Rabi model: fourth level of a sector

A doublet (σz = ±1, σ₊ = σ₋† = |↑⟩⟨↓|) couples to an untruncated oscillator a. In units of a's quantum,
H = a†a + 0.5σz + 1.5(a + a†)(σ₊ + σ₋).
Enclose the fourth-lowest eigenvalue E among the states that H connects to |0,↓⟩ (no quanta).

Bounds are rounded outwards (lower ones down, upper ones up). Gaps come from the printed numbers.

aσ₊ annihilates |0,↓⟩, and a†σ₊ and a†σ₋ alternately generate |0,↓⟩, |1,↑⟩, |2,↓⟩, |3,↑⟩, |4,↓⟩, …. In this chain d(n) = ⟨n|H|n⟩ and β(n) = ⟨n−1|H|n⟩², counting sites from 0.
|2j,↓⟩: d(2j) = 2j − 0.5, β(2j) = 2.25(2j).
|2j+1,↑⟩: d(2j+1) = (2j+1) + 0.5 = 2j + 1.5, β(2j+1) = 2.25(2j+1).
Thus d = −0.5, 1.5, 1.5, 3.5, 3.5, 5.5, 5.5, 7.5, … and β = 0, 2.25, 4.5, 6.75, 9, 11.25, 13.5, 15.75, ….

For any weight q > 0, a link can lower the energy by at most qψ(n)² + (β/q)ψ(n−1)², by a completed square. So H ≥ diag R, with R(n) = d(n) − q(n) − β(n+1)/q(n+1) and q(0) = 0. For the tail, q(2j) = 0.5(2j) and q(2j+1) = 0.5(2j+1) give
R(2j) = 2j − 0.5 − 0.5(2j) − 4.5 = j − 5,
R(2j+1) = 2j + 1.5 − 0.5(2j+1) − 4.5 = j − 3.5.
Beyond site 17, R(n) ≥ R(18) = 4 ≥ x = 0.612, so there the pivots of H − x, eliminated inwards by p(n) = d(n) − x − β(n+1)/p(n+1), are at least q(n). From q(18) = 9, rounding down:
p(17): 16.888 − 40.5/9 → 12.388
p(16): 14.888 − 38.25/12.388 → 11.8
p(15): 14.888 − 36/11.8 → 11.837
p(14): 12.888 − 33.75/11.837 → 10.036
p(13): 12.888 − 31.5/10.036 → 9.749
p(12): 10.888 − 29.25/9.749 → 7.887
p(11): 10.888 − 27/7.887 → 7.464
p(10): 8.888 − 24.75/7.464 → 5.572
p(9): 8.888 − 22.5/5.572 → 4.849
p(8): 6.888 − 20.25/4.849 → 2.711
p(7): 6.888 − 18/2.711 → 0.248
p(6): 4.888 − 15.75/0.248 → −58.621
p(5): 4.888 + 13.5/58.621 → 5.118
p(4): 2.888 − 11.25/5.118 → 0.689
p(3): 2.888 − 9/0.689 → −10.175
p(2): 0.888 + 6.75/10.175 → 1.551
p(1): 0.888 − 4.5/1.551 → −2.014
p(0): −1.112 + 2.25/2.014 → 0.005
With three negative pivots, Sylvester's law of inertia allows at most three levels below x, so E ≥ 0.612.

Cutting the chain after site 17 can only raise each level (Ritz). At x = 0.614, rounding up:
p(17): 16.886 → 16.886
p(16): 14.886 − 38.25/16.886 → 12.621
p(15): 14.886 − 36/12.621 → 12.034
p(14): 12.886 − 33.75/12.034 → 10.082
p(13): 12.886 − 31.5/10.082 → 9.762
p(12): 10.886 − 29.25/9.762 → 7.89
p(11): 10.886 − 27/7.89 → 7.464
p(10): 8.886 − 24.75/7.464 → 5.571
p(9): 8.886 − 22.5/5.571 → 4.848
p(8): 6.886 − 20.25/4.848 → 2.71
p(7): 6.886 − 18/2.71 → 0.244
p(6): 4.886 − 15.75/0.244 → −59.663
p(5): 4.886 + 13.5/59.663 → 5.113
p(4): 2.886 − 11.25/5.113 → 0.686
p(3): 2.886 − 9/0.686 → −10.233
p(2): 0.886 + 6.75/10.233 → 1.546
p(1): 0.886 − 4.5/1.546 → −2.024
p(0): −1.114 + 2.25/2.024 → −0.002
Four are negative, so E < 0.614.

Likewise, with more digits and enough sites to converge, for levels 1 to 5:
level | uncoupled | lower | upper
1 | −0.5 | −2.2880 | −2.2879
2 | 1.5 | −1.3420 | −1.3419
3 | 1.5 | −0.4192 | −0.4191
4 | 3.5 | 0.6131 | 0.6132
5 | 3.5 | 1.7604 | 1.7605
Levels 2 and 3 stay at least 0.922 apart.

Levels 3 to 5 have the mean spacing D ≈ 1.09. Each row is a separate certificate, whose pivots keep more digits than the worked ones.
last site kept | lower (pivots) | upper (chain cut there) | gap/D | time
3 | −3.00 (tail) | 5.72 | 8.0 | 3 ms
5 | −2.00 (tail) | 3.14 | 4.7 | 3 ms
9 | 0.00 (tail) | 0.98 | 0.90 | 3 ms
13 | 0.603 | 0.625 | 0.020 | 3 ms
17 | 0.613135 | 0.613217 | 7.5e-5 | 3 ms
21 | 0.613173027 | 0.613173095 | 6.2e-8 | 4 ms
(tail): set by the least R further out.

The uncertified eigenvector's largest weights are 15% on |8,↓⟩, 14% on |4,↓⟩ and 13% on |9,↑⟩, with ⟨a†a⟩ ≈ 5.70 and ⟨σz⟩ ≈ −0.264.